7 repelling beads joined by 9 springs

Classical beads a to g move in three dimensions. Each of the springs ab, ac, ad, bc, bd, be, cd, ef, eg has the energy r²/2, and each of the 21 pairs of beads adds 1/r², r being their distance. Springs can cross. Enclose the lowest energy E₀.

Bounds are rounded outwards (lower ones down, upper ones up), the best c down, and energies in other dimensions up. Unless stated otherwise, gaps come from the printed bounds.

For any w > 0, 1/r² ≥ m(w) − wr²/2 with m = √(2w), and equality at w = 2/r⁴. Giving each pair a weight w leaves Σ m(w) plus a quadratic form in the positions, with the matrix Ω = L − L(w), where L is the springs' graph Laplacian and L(w) that of the weights. So Ω ⪰ 0 proves E₀ ≥ Σ m(w).

Equal weights. The degrees are 3, 4, 3, 3, 3, 1, 1, and det(λ − L) = λ(λ − 1)(λ − 4)²(λ³ − 9λ² + 21λ − 7). Its lowest nonzero root, 0.3983, must cover the eigenvalue 7w of L(w), so w = 0.0569 and E₀ ≥ 7.08.

Paths. There are 9, 6, 6 pairs at graph distances D = 1, 2, 3. Try w = c/D⁴. By Cauchy–Schwarz a pair's r² is at most D times the sum of r² along a shortest path, so it loads each spring there by c/D³, shared equally among such paths. The loads, divided by c, are
be: 1 + 5/8 + 6/27 = 1.8472
ef eg: 1 + 2/8 + 3/27 = 1.3611
ab bc bd: 1 + 1/8 + 2/27 = 1.1991
ac ad cd: 1
Loads up to 1 keep Ω ⪰ 0, so c ≈ 0.5414. The unrounded c gives m ≈ 1.0405, 0.2601, 0.1156 and E₀ ≥ 11.61. Testing Ω directly allows c = 0.6667, for 12.89.

Free weights. E is convex in the Gram matrix of the beads, so its minimum in 6 dimensions is easy to find, and its unrounded distances give the best w, here rounded down.
pairs | D | r | w | m | r in 3D
ab bc bd | 1 | 1.252 | 0.814 | 1.2759 | 1.25
ac ad cd | 1 | 1.178 | 1.03 | 1.4353 | 1.18
be | 1 | 1.462 | 0.438 | 0.9359 | 1.46
ef eg | 1 | 1.305 | 0.69 | 1.1747 | 1.30
ae ce de | 2 | 2.603 | 0.0435 | 0.2950 | 2.60–2.61
bf bg | 2 | 2.483 | 0.0526 | 0.3243 | 2.49
fg | 2 | 2.068 | 0.109 | 0.4669 | 2.06
af ag cf cg df dg | 3 | 3.532 | 0.0128 | 0.1600 | 3.34–3.73
Ω has the diagonal 0.057, 1.015, 0.057, 0.057, 1.052, 0.11, 0.11, and exact elimination finds only the positive pivots 0.06, 0.407, 0.02, 0.02, 0.01, 0.0005. So E₀ ≥ 14.379. Weights of 14 digits (<0.01 s) give 14.4037, and with the best of 150 descents in 3D,
14.4037 ≤ E₀ ≤ 14.4069.

Relative to the upper bound, the gap is 51% with equal weights, 19% with paths, 11% with the best c and 0.022% with free weights. The relaxed optimum spans 4 dimensions (numerically), with Σx² = 14.5, 2.14, 0.694, 0.694 along its principal axes. The trial has Σx² = 14.5, 2.82, 0.694. Of the gap, from unrounded values, 0.1% is the quadratic form Ω, and the tangents lose 99.9%, led by the row of af (99.2%). The best energies found in 1D (19.2032) and in 2D (14.8799) obey the same bound.